Bounds from concavity in the extended Hubbard model on a chain with triangles, four-rings and four sites per cell at n = 3/4

Spin-½ electrons move on an infinite one-dimensional lattice with sites A, B, C and D in each cell. Each cell's bonds, with the far end's cell offset in brackets, are of five types:
  α: A–C
  β: A–D
  γ: B–C
  δ: C–D
  ζ: C–D(1), D–C(1)
Coordination numbers are 2 for A, 1 for B, 5 for C, and 4 for D.

  H = Σ_bonds [−t T_ij + V n_i n_j] + Σ_sites U d_i,

with T_ij = Σ_σ (c†_iσ c_jσ + h.c.), n_i = n_i↑ + n_i↓ and d_i = n_i↑ n_i↓. Here t = 1, V = 3 and U = 10. There are n = 3/4 electrons per site, or 3 per cell, and e is the ground-state energy per site. What do energy bounds at other values of U prove about w = ⟨∂H/∂U⟩ per site, in any ground state at U = 10?

Bounds on e and w are rounded outwards (lower ones down, upper ones up). Gaps come from the printed numbers.

Here w = 0.25⟨d_i on A⟩ + 0.25⟨d_i on B⟩ + 0.25⟨d_i on C⟩ + 0.25⟨d_i on D⟩, averaged over equivalent terms. The ground state at U = 10 is a trial state at any other U, so e(U) ≤ e(10) + (U − 10)w. A lower bound at a larger U therefore limits w from below, and one at a smaller U from above.

Lower bounds come from Anderson's argument. In a symmetry-averaged state equivalent terms have equal means, so one cell of H − μ Σ n_i has the same mean as any cluster operator h with the same total coefficient for each type of term. That mean is at least the lowest level of h over all particle numbers, or the sum of these if several clusters share h. The coefficients are optimized on the sites A0 B0 C0 D0 (I) and A0 C0 D0 C1 (II), and then on C0 D0 A1 B1 C1 D1 C2 D2, there with T_ij and S_i·S_j allowed on further pairs (S_i the spin at i), in 13 s a point. Sites are named by position, so B1 is site B of cell 1. Upper bounds are from matrix-product states of bond dimension up to 56. The gap between the two is given relative to the energy that the upper bound gains over uncorrelated sites, filled at random so as to minimize just the on-site terms.

At U = 10, with sites numbered from 1 as listed, the coefficients on four sites, at μ = 8.62, round to
  h on I = −0.65 T_13 − 0.01 T_14 − T_23 − 0.26 T_34 + 1.78 d_1 + 10 d_2 + 3.28 d_3 + 0.11 d_4 − 1.01 n_1 n_3 + 0.2 n_1 n_4 + 3 n_2 n_3 − 0.55 n_3 n_4 − 0.48 n_1 − 8.62 n_2 − 0.02 n_3 − 0.09 n_4.
  h on II = −0.35 T_12 − 0.99 T_13 − 0.74 T_23 − 2 T_34 + 8.22 d_1 + 4.44 d_2 + 2.28 d_4 + 9.89 d_3 + 4.01 n_1 n_2 + 2.8 n_1 n_3 + 3.55 n_2 n_3 + 6 n_3 n_4 − 8.14 n_1 − 6.54 n_2 − 2.06 n_4 − 8.53 n_3.
With 0, 1, 2, … electrons the lowest levels are about 0.00, −8.74, −9.404, −9.404, −9.383, −9.393, −8.43, −4.64, 3.31 on I; 0.00, −9.88, −15.559, −15.559, −14.69, −11.93, −3.71, 13.27, 39.73 on II. The proved minima give e ≥ [−9.4040 − 15.5594 + 8.62 × 3]/4 ≥ 0.2241. A separate certificate, not shown, has less rounded coefficients, and its own minima over all particle numbers give 0.2258.

At U = 20, the coefficients on four sites, at μ = 11.88, round to
  h on I = −0.33 T_13 − 0.01 T_14 − T_23 − 0.04 T_34 + 1.91 d_1 + 20 d_2 + 4.44 d_3 + 0.1 d_4 − 1.27 n_1 n_3 + 0.17 n_1 n_4 + 3 n_2 n_3 − 0.11 n_3 n_4 − 0.43 n_1 − 11.88 n_2 − 1.32 n_3 − 0.16 n_4.
  h on II = −0.67 T_12 − 0.99 T_13 − 0.96 T_23 − 2 T_34 + 18.09 d_1 + 6.56 d_2 + 9 d_4 + 19.9 d_3 + 4.27 n_1 n_2 + 2.83 n_1 n_3 + 3.11 n_2 n_3 + 6 n_3 n_4 − 11.45 n_1 − 6.49 n_2 − 4.07 n_4 − 11.72 n_3.
The levels are about 0.00, −11.97, −12.476, −12.482, −12.483, −12.467, −11.89, −8.22, 6.03 on I; 0.00, −13.07, −21.569, −21.566, −19.70, −12.82, 0.05, 18.48, 50.93 on II. The proved minima give e ≥ [−12.4835 − 21.5688 + 11.88 × 3]/4 ≥ 0.3969. A separate certificate with less rounded coefficients gives 0.3980.

The table's other lower bounds, including all those on 8 sites, come from separate certificates that are not shown. Unless stated otherwise, what follows uses the better lower bound in each row.
U | lower bound, 4 sites | lower bound, 8 sites | upper bound | uncorrelated sites | gap
0 | −0.9244 | −0.5628 | – | – | –
2.5 | −0.3955 | −0.0404 | – | – | –
5 | −0.1028 | 0.2327 | 0.2615 | 2.5313 | 1.3%
7.5 | 0.0967 | 0.3706 | – | – | –
10 | 0.2258 | 0.4417 | 0.4563 | 2.5313 | 0.70%
15 | 0.3479 | 0.5079 | – | – | –
20 | 0.3980 | 0.5381 | 0.5457 | 2.5313 | 0.38%
30 | 0.4398 | 0.5658 | – | – | –
40 | 0.4582 | 0.5787 | – | – | –

The chords from U = 10 are:
  to 0: w ≤ (0.4563 + 0.5628)/10 ≤ 0.102
  to 2.5: w ≤ (0.4563 + 0.0404)/7.5 ≤ 0.067
  to 5: w ≤ (0.4563 − 0.2327)/5 ≤ 0.045
  to 7.5: w ≤ (0.4563 − 0.3706)/2.5 ≤ 0.035
  to 15: w ≥ (0.5079 − 0.4563)/5 ≥ 0.010
  to 20: w ≥ (0.5381 − 0.4563)/10 ≥ 0.008
  to 30: w ≥ (0.5658 − 0.4563)/20 ≥ 0.005
  to 40: w ≥ (0.5787 − 0.4563)/30 ≥ 0.004
So 0.010 ≤ w ≤ 0.035, from U = 15 and 7.5. The trial state has 0.019 (uncertified). With four sites the range is 0.000 to 0.112.

At U = 5 the best chords go to 7.5 and 2.5: w ≥ (0.3706 − 0.2615)/2.5 ≥ 0.043 and w ≤ (0.2615 + 0.0404)/2.5 ≤ 0.121, against 0.073 in the trial state.
At U = 20 the best chords go to 30 and 15: w ≥ (0.5658 − 0.5457)/10 ≥ 0.002 and w ≤ (0.5457 − 0.5079)/5 ≤ 0.008, against 0.004 in the trial state.
Thus w falls by at least 0.035 from U = 5 to 20. Concavity also fills in the table: e(12.5) is at least the average of 0.4417 and 0.5079, so at least 0.4748, and at most 0.4563 + 2.5 × (0.035) ≤ 0.5438.